Barta's bound for the Heisenberg model on a 12-site fragment of the body-centred cubic lattice

For 12 spins 1/2, H = Σ Sᵢ·Sⱼ over 20 bonds: 1–3, 1–4, 2–3, 2–4, 3–5, 3–6, 3–7, 3–8, 4–7, 4–8, 4–9, 4–10, 5–11, 6–11, 7–11, 7–12, 8–11, 8–12, 9–12, 10–12. Bound the lowest energy E with total Sᶻ = 2, and the step from E to the lowest energy with Sᶻ = 3.

Bounds are rounded outwards (lower ones down, upper ones up) unless marked “about”. Errors and the step's range come from the printed bounds.

Rotating the sublattice {3,4,11,12} by π about z (Marshall) makes every exchange element −1/2, so E ≥ min Hψ/ψ for any ψ > 0 on the 495 configurations with 4 spins down. By Lieb–Mattis the ground state has spin (8 − 4)/2 = 2, so E is its energy. If a counts antiparallel bonds, ψ = 1 has Hψ/ψ = 5 − a. As a is at most 20 and averages 20×2×4×8/(12×11) = 320/33, −15 ≤ E ≤ −4.696.

Take ψ = tᵃ with t = 1.26. Exchanging an antiparallel bond's spins adds −½t^(the change in a) to the diagonal energy. The worst configuration at each a:
a | configurations | down spins of the worst | Hψ/ψ
20 | 1 | {3,4,11,12} | −5 − ½(4t⁻⁴ + 12t⁻⁶ + 4t⁻⁸) ≥ −7.608
16 | 4 | {3,4,9,11} | −3 − ½(t⁴ + t⁻² + 8t⁻⁴ + 6t⁻⁶) ≥ −6.912
14 | 22 | {3,4,7,11} | −2 − ½(t⁶ + 5t⁻² + 8t⁻⁴) ≥ −7.163
12 | 63 | {3,7,11,12} | −1 − ½(t⁸ + 2 + 6t⁻² + 3t⁻⁴) ≥ −7.662
10 | 228 | {4,7,8,11} | −½(2t⁴ + 4t² + 4) ≥ −7.696
8 | 155 | {7,8,11,12} | 1 − ½(4t⁴ + 4t²) ≥ −7.217
6 | 22 | {1,2,3,5} | 2 − ½(5t⁴ + t²) ≥ −5.095
So E ≥ −7.696. Raising t worsens the row a = 10, and lowering it a = 20. Numerically, those values of a hold 9.3% and 47% of the true state's weight.

For comparison, H is the sum of the stars of 4 and 6 bonds around {3,4,11,12}, with the minima −(4 + 2)/4 and −(6 + 2)/4, so E ≥ −2×1.5 − 2×2 = −7.

The eigenvector certifies −6.81097 ≤ E ≤ −6.81096. Barta's and Rayleigh's bounds, each optimized, with parameters counted after symmetry and errors relative to that upper end:
  tᵃ (1 parameter): −7.650 (12%) and −6.441 (5.4%)
  a factor per bond and site (9 parameters): −7.059 (3.6%) and −6.693 (1.7%)
  + pairs at distance 2 (18 parameters): −6.984 (2.5%) and −6.767 (0.65%)
  + all pairs (18 parameters): −6.984 (2.5%) and −6.767 (0.65%)
Rayleigh's best t is about 1.401, and at its unrounded value Barta's bound is about −11.3.

With 3 spins down, such functions give [−5.125, −4.949]. So by them alone the step lies between −5.125 + 6.767 = 1.642 and −4.949 + 6.984 = 2.035. That sector's eigenvector certifies [−4.96708, −4.96707], and the two eigenvectors narrow the difference to [1.84388, 1.8439].